Combining N-representability conditions on a budget: 8 electrons in 6 orbitals of triplet carbonyl sulfide

Triplet carbonyl sulfide (COS, SMILES O=C=S). It lies in the xy plane. Bond lengths in Å: O–C 1.18; C–S 1.74. We keep 8 electrons in 6 localized ROHF/cc-pVDZ orbitals of the triplet, and freeze the other 22. Filled in the mean field: 1 = π(O–C), 2 = πz(O–C), 3 = pz(S). Half filled: 4 = p(S), 5 = σ*(O–C–S). Empty: 6 = πz*(O–C).

H = Σ h_pq E_pq + ½ Σ (pq|rs)(E_pq E_rs − δ_qr E_ps), where E_pq = a_p†a_q + b_p†b_q, and a and b annihilate up and down electrons. Our bounds are for this finite model, defined by these rounded integrals, with h_pq = h_qp, (pq|rs) = (qp|rs) = (rs|pq) and all others zero. Repulsion integrals under 3 were replaced by their mean field. All energies are in millihartree.
h11 = −3383, h22 = −3393, h33 = −2473, h44 = −2446, h55 = −2799, h66 = −2840, h14 = 87, h15 = −157, h23 = −29, h26 = −159, h36 = 165, h45 = 92
(11|11) = 600, (11|22) = 563, (11|33) = 228, (11|44) = 232, (11|55) = 442, (11|66) = 472, (22|22) = 633, (22|33) = 225, (22|44) = 221, (22|55) = 413, (22|66) = 505, (33|33) = 456, (33|44) = 413, (33|55) = 281, (33|66) = 282, (44|44) = 474, (44|55) = 278, (44|66) = 266, (55|55) = 480, (55|66) = 457, (66|66) = 545
(12|12) = 26, (14|14) = 15, (15|15) = 115, (16|16) = 15, (23|23) = 6, (25|25) = 13, (26|26) = 134, (34|34) = 25, (35|35) = 6, (36|36) = 31, (45|45) = 10, (46|46) = 3, (56|56) = 32
(11|14) = −55, (11|15) = 94, (11|23) = −9, (11|26) = 83, (11|36) = −55, (11|45) = −20, (22|14) = −51, (22|15) = 93, (22|23) = −14, (22|26) = 110, (22|36) = −62, (22|45) = −19, (33|14) = 29, (33|15) = −27, (33|23) = 3, (33|26) = −35, (33|36) = 45, (44|14) = 35, (44|15) = −22, (44|26) = −26, (44|36) = 40, (55|14) = −24, (55|15) = −39, (55|23) = 9, (55|26) = −24, (55|36) = −43, (55|45) = 4, (66|14) = −28, (66|15) = −12, (66|23) = 11, (66|26) = −23, (66|36) = −64
(12|16) = 6, (12|24) = −4, (12|25) = 7, (12|35) = −3, (12|56) = 15, (13|16) = −3, (13|34) = 4, (14|15) = −20, (14|23) = 3, (14|26) = −20, (14|36) = 12, (15|23) = −18, (15|26) = 97, (15|45) = −18, (16|25) = 13, (16|46) = −3, (16|56) = −10, (23|26) = −25, (23|36) = −5, (24|56) = −3, (25|46) = −3, (25|56) = −8, (26|36) = 3, (26|45) = −15, (34|46) = 6, (35|56) = −4, (46|56) = 3

What is the best lower bound on the energy E of the lowest triplet that we can find, if the conditions that we add to P, Q and G may cost 1500 in all? The variational 2-RDM (two-electron reduced density matrix) lower bound, or bootstrap, is a semidefinite program. Its unknowns are the one- and two-body moments (expectation values), and it minimizes ⟨H⟩ under conditions that the true state meets. The moments that it finds, the minimizer, need not be those of any state. They can be taken real, and averaged over spin rotations and the changes of orbitals' signs that leave H unchanged. For an open shell, averaging over rotations makes the program smaller but the bound weaker. We start with the sum rules ⟨N⟩ = 8, ⟨E_pq N⟩ = 8⟨E_pq⟩ and ⟨S²⟩ = 2, and with ⟨O†O⟩ ≥ 0 for every O that removes two electrons (the P condition), adds two (Q) or moves one (G).

For orbital 1, say, α1 = a1†a1, β1 = b1†b1, α1′ = 1 − α1, n1 = E11, m1 = 2 − n1, q1 = n1 − 1, S1 is its spin, and s1 projects on single occupation. A configuration lists the number of electrons in each orbital. The upper bound comes from a trial state, here the lowest triplet eigenvector, at −13994.260. Its main configurations, with their weights rounded down, are 222110 95.3%, 112121 1.7%, 202112 1.5%, 212111 0.42%, 121211 0.29%, 112211 0.15%. Numbers are computed in floating point unless they are called proved. Proved bounds are rounded outwards. Unproved energies and gains can be off by 1 in their last digit, as we round them so that they add up. Working uses the printed numbers, an expectation value given without working uses the unrounded moments, and a 0 may be a small number rounded.

P, Q and G give −14002.170, which leaves a gap of 7.910. We show a few of the moments, rounded, in units of 10⁻⁴. We mostly pick ones that differ a lot from the trial state's, or that a test below depends on.
moment | meaning | trial state | minimizer
q4 | excess electrons in p(S) | 53 | 644
s4 | p(S) singly occupied | 9945 | 9354
m2n6 | holes in πz(O–C) times electrons in πz*(O–C) | 910 | 1204
m3n6 | holes in pz(S) times electrons in πz*(O–C) | 60 | 541
q4n6 | excess electrons in p(S) times electrons in πz*(O–C) | 48 | 536
E63 | an electron from pz(S) to πz*(O–C) | −7 | −430
E65² | a pair from σ*(O–C–S) to πz*(O–C) | −12 | −146
Against the trial state, the minimizer changes the terms of H that move no electrons by +18.07. Among the others, it saves most on moving an electron from pz(S) to πz*(O–C) (−6.14), then two electrons from π(O–C) and πz(O–C) to σ*(O–C–S) and πz*(O–C) (−4.67), then a pair from πz(O–C) to πz*(O–C) (−3.45).

Erdahl's T1 condition is ⟨O†O + OO†⟩ ≥ 0 for any sum O of products of three annihilators. The three-body terms cancel. T2 is like T1, but for products of a creator followed by two annihilators. The negative eigenvalues of the whole T1 matrix, over spin orbitals, add up to −1080 in those units, with most weight on products of the orbitals 256 (16%), 236 (14%), 356 (9%) and 266 (8%). Those of T2 add up to −6295, led by 6†26 (7%), 5†26 (5%), 6†36 (4%) and 3†26 (4%).

To find the numbered tests, we scan thousands of simple inequalities at the minimizer, and pick a few that it breaks, favouring short ones with a large estimated gain.

(1) X = α2′ + α4 − α6 takes integer values, so X(X − 1) ≥ 0.
⟨½X(X − 1)⟩ = ⟨α6 + α2′α4 − α2′α6 − α4α6⟩ = 438 + 248 − 353 − 373 = −40, which is impossible. The trial state gives 15.5. Mixing in 40/55.5 ≈ 72% of the trial state would repair it, so alone it can close at most that much of the gap.

(2) An orbital that is empty or doubly occupied acts as a spin ½ (Anderson's pseudospin), which adding a pair flips. W = ¼[(n5 − 1)(n6 − 1) − (E56² + E65²)] is a product of the pseudospins of σ*(O–C–S) and πz*(O–C). It is ¼ or −¾ if neither is singly occupied, and otherwise 0. So W ≤ ¼(1 − s5).
⟨¼(1 − s5) − W⟩ = ⟨¼ + ¼ q5 − ¼ s5 − ¼ q5n6 + ½ E65²⟩ = 2500 + ¼(65) − ¼(9755) − ¼(180) + ½(−146) = −40.5, which is impossible. The trial state gives 43.

(3) While p(S) holds one electron, the other orbitals have spin ½ or 3/2, to make 1 in all. Then S4·S = ½(S² + S4² − (S − S4)²) is 1 or −½. So S4·S ≤ s4.
⟨S4·S⟩ = ⟨¾ s4 + S1·S4 + S2·S4 + S3·S4 + S4·S5 + S4·S6⟩ = ¾(9354) + 32 + 76 + 4 + 2262 + 62 = 9451.5
⟨s4 − S4·S⟩ = 9354 − 9451.5 = −97.5, which is impossible. The trial state gives 4.3.

(4) X = β4 + α6 − α2′ − α3′ takes integer values, so X(X − 1) ≥ 0.
⟨½X(X − 1)⟩ = ⟨α2′ + α3′ + α2′α3′ − α2′β4 − α2′α6 − α3′β4 − α3′α6 + β4α6⟩ = 358 + 256 + 82 − 298 − 353 − 250 − 191 + 332 = −64, which is impossible. The trial state gives 12.7.

T2′ extends T2 by letting each of its two squares add its own single annihilators, on any of the same orbitals, to O. Braces limit O to some orbitals. Three sets in braces give the orbitals for each of O's three factors. Doublet or quartet limits O to that spin. We can ask that a few orbitals have a positive reduced density matrix, with only the electron numbers and spins that the other orbitals can complete. Its higher moments are new unknowns, shared with any other condition on those orbitals.
A condition's cost is its number of Lagrange multipliers: one for an equation or inequality, and r(r + 1)/2 for each spin block with r rows, which makes 2034 for P, Q and G. Its least eigenvalue is that of its matrix at the current minimizer, in the moments' units, with a row for each distinct product of operators. Its gain is the rise in the bound when we add it and solve again. A density matrix has a row for each allowed state. Higher moments are chosen to make the least eigenvalue as large as possible, even where kept conditions share them.
These are the candidates, each tried on its own. Some come from the tests. The others are of types drawn at random, with any orbitals picked from many choices for a large estimated gain, at this minimizer or at the one with another candidate added.
condition | cost | least eigenvalue | gain
(a) (1) alone | 1 | – | 0.196
(b) (3) alone | 1 | – | 0.141
(c) T2′ on {2,3} | 81 | 32 | 0.000
(d) T1 on {2,3,5,6} | 220 | −95 | 0.963
(e) T1 on {1,2,5,6} | 220 | −81 | 0.951
(f) density matrix of {2,4,5,6} | 426 | −10 | 3.297
(g) doublet T2 on {2,6}†{1,5,6}{1,4,5,6} | 465 | −99 | 0.999
(h) T2 on {2,6}†{1,4,5}{2,3,6} | 837 | −172 | 1.524

Do the gains add? We try some pairs.
conditions | cost | sum of their gains | gain together
(a) and (b) | 2 | 0.337 | 0.254
(a) and (d) | 221 | 1.159 | 1.133
(a) and (h) | 838 | 1.720 | 1.524
(b) and (d) | 221 | 1.104 | 1.218
(b) and (f) | 427 | 3.438 | 3.301
(b) and (g) | 466 | 1.140 | 1.077
(c) and (d) | 301 | 0.963 | 0.963
(c) and (e) | 301 | 0.951 | 0.951
(c) and (f) | 507 | 3.297 | 3.297
(d) and (h) | 1057 | 2.487 | 1.993
(e) and (g) | 685 | 1.950 | 1.812
(e) and (h) | 1057 | 2.475 | 1.917
Of these pairs, (e) and (h) overlap most, by 0.558. (b) and (d) help each other most, by 0.114.

These are all the combinations that fit the budget and leave no room for another candidate.
conditions | cost | sum of their gains | gain together
(a), (b), (c), (d), (e), (f) and (g) | 1414 | 6.547 | 4.184
(a), (b), (c), (d), (e) and (h) | 1360 | 3.775 | 2.408
(a), (b), (c), (f) and (h) | 1346 | 5.158 | 3.317
(a), (b), (c), (g) and (h) | 1385 | 2.860 | 2.653
(a), (b), (d), (f) and (h) | 1485 | 6.121 | 3.412
(a), (b), (e), (f) and (h) | 1485 | 6.109 | 3.802
We keep (a), (b), (c), (d), (e), (f) and (g). Adding up the separate gains would have made the same choice.

The gap is now 3.726. What is still wrong with the minimizer?
moment | meaning | trial state | minimizer
m3 | holes in pz(S) | 47 | 397
q4 | excess electrons in p(S) | 53 | 368
s4 | p(S) singly occupied | 9945 | 9630
E63 | an electron from pz(S) to πz*(O–C) | −7 | −270
E51E62 | electrons from π(O–C) to σ*(O–C–S) and from πz(O–C) to πz*(O–C) | −1739 | −1853
Against the trial state, the minimizer changes the terms of H that move no electrons by +7.35. Among the others, it saves most on moving an electron from pz(S) to πz*(O–C) (−2.65), then two electrons from π(O–C) and πz(O–C) to σ*(O–C–S) and πz*(O–C) (−2.52), then a pair from pz(S) to πz*(O–C) (−1.86).

The negative eigenvalues of T1 add up to −188, led by 166 (23%), 266 (21%), 556 (9%) and 456 (8%). Those of T2 add up to −2365, led by 3†16 (5%), 3†26 (5%), 1†26 (4%) and 2†26 (4%).

Leaving out each addition in turn would lose 0.000, 0.001, 0.000, 0.192, 0.025, 1.738 and 0.183. So T2′ on {2,3}, for one, could now be dropped. For comparison, P, Q and G would leave 4.775 with all of T1 at a cost of 2695, or 0.596 with all of T2′ at a cost of 30201.

For the member of the multiplet with Sz = S, which S₊ annihilates, instead of the average over rotations, P, Q and G alone would cost 5772 and leave an energy gap of 1.641.

For the conditions that we kept, the Lagrange multipliers write H as a constant plus terms with nonnegative expectation values (a sum-of-squares certificate, too long to print). Rounding them and the trial state, checking in exact arithmetic and rounding the result outwards proves −13997.987 ≤ E ≤ −13994.260.
Evaluating the certificate in the trial state shows where the remaining gap is, rounded so as to add up: 1.589 in Q, 1.551 in G, 0.002 in (3), 0.134 in T1 on {2,3,5,6}, 0.026 in T1 on {1,2,5,6}, 0.323 in the density matrix of {2,4,5,6} and 0.101 in doublet T2 on {2,6}†{1,5,6}{1,4,5,6}. The other conditions have under 0.001 each.